Does a sum of classical squares stay positive?

(a) On the line, with [x, p] = i, let H be the Weyl-ordered operator with the symbol h = (x² + p² − 1)² + (x²)². Prove or refute the claim H ≥ 0, and enclose E₀, the infimum of ⟨H⟩.
(b) As in (a), with h = (x² + p² − 2)² + (x²)².

Bounds are rounded outwards (lower ones down, upper ones up). Gaps and percentages come from the rounded numbers as printed.

(a) Expanded, h = 2x⁴ + 2x²p² + p⁴ − 2x² − 2p² + 1. Weyl ordering turns x²p² into px²p − 1/2. So H = p⁴ + 2px²p − 2p² + 2x⁴ − 2x².

H is real, so take ψ real. Products are reduced by parts: ∫fψψ′ = −½∫f′ψ², ∫fψ′ψ″ = −½∫f′ψ′² and ∫fψψ″ = ∫(½f″ψ² − fψ′²).

The squares
  ‖ψ″ − x²ψ + (9/8)ψ‖² = ⟨p⁴ + 2px²p − (9/4)p² + x⁴ − (9/4)x² − 47/64⟩
  ‖x²ψ − (3/8)ψ‖² = ⟨x⁴ − (3/4)x² + 9/64⟩
  (1/4)‖ψ′ + 2xψ‖² = ⟨(1/4)p² + x² − 1/2⟩
add up to ⟨H − 35/32⟩, so E₀ ≥ 35/32 > 1.093.

The state e^(−2x²/3) has ⟨p⁴⟩ = 4/3, ⟨px²p⟩ = 3/4, ⟨p²⟩ = 2/3, ⟨x⁴⟩ = 27/64 and ⟨x²⟩ = 3/8, so E₀ ≤ 4/3 + 3/2 − 4/3 + 27/32 − 3/4 = 51/32 < 1.594.

The state (1 − x²/8)e^(−x²/2) has ⟨p⁴⟩ = 1113/908, ⟨px²p⟩ = 705/908, ⟨p²⟩ = 295/454, ⟨x⁴⟩ = 393/908 and ⟨x²⟩ = 175/454, so E₀ ≤ 1113/908 + 705/454 − 295/227 + 393/454 − 175/227 = 1429/908 < 1.574.

So 1.093 ≤ E₀ ≤ 1.574, a gap of 31% of |E₀|. Numerically (uncertified) E₀ ≈ 1.5697. On the same scale the lower bound misses it by 30%, and the upper bounds 1.594 and 1.574 by 1.5% and 0.27%. The claim holds here. It can fail: the symbol x²p² gives px²p − 1/2, whose infimum is −1/4.

(b) Expanded, h = 2x⁴ + 2x²p² + p⁴ − 4x² − 4p² + 4. So H = p⁴ + 2px²p − 4p² + 2x⁴ − 4x² + 3.

The squares
  ‖ψ″ − x²ψ + 2ψ‖² = ⟨p⁴ + 2px²p − 4p² + x⁴ − 4x² + 2⟩
  ‖x²ψ‖² = ⟨x⁴⟩
add up to ⟨H − 1⟩, so E₀ ≥ 1.

Mixing xψ′ into the squares does better:
  ‖ψ″ + (141/100)x²ψ + (219/100)xψ′ + (131/100)ψ‖² = ⟨p⁴ + (19761/10000)px²p − (481/100)p² + (19881/10000)x⁴ − (11139/2000)x² + 1042/625⟩
  (119/10000)‖x²ψ + (121/119)xψ′ − (71/119)ψ‖² = ⟨(14641/1190000)px²p + (119/10000)x⁴ − (101/2000)x² + 852/74375⟩
  (69/5950)‖xψ′ + (33/46)ψ‖² = ⟨(69/5950)px²p − 1287/547400⟩
  (81/100)‖ψ′ + (38/27)xψ‖² = ⟨(81/100)p² + (361/225)x² − 57/50⟩
  (7/450)‖xψ‖² = ⟨(7/450)x²⟩
These add up to ⟨H − 11333/4600⟩, so E₀ ≥ 11333/4600 > 2.4636.

The state e^(−3x²/4) has ⟨p⁴⟩ = 27/16, ⟨px²p⟩ = 3/4, ⟨p²⟩ = 3/4, ⟨x⁴⟩ = 1/3 and ⟨x²⟩ = 1/3, so E₀ ≤ 27/16 + 3/2 − 3 + 2/3 − 4/3 + 3 = 121/48 < 2.5209.

The state (1 − x²/6)e^(−x²/2) has ⟨p⁴⟩ = 235/164, ⟨px²p⟩ = 131/164, ⟨p²⟩ = 175/246, ⟨x⁴⟩ = 59/164 and ⟨x²⟩ = 29/82, so E₀ ≤ 235/164 + 131/82 − 350/123 + 59/82 − 58/41 + 3 = 1225/492 < 2.4899.

So 2.4636 ≤ E₀ ≤ 2.4899, a gap of 1.1% of |E₀|. Numerically (uncertified) E₀ ≈ 2.48686. On the same scale the lower bounds 1.0000 and 2.4636 miss it by 60% and 0.94%, and the upper bounds 2.5209 and 2.4899 by 1.4% and 0.12%. The claim holds here.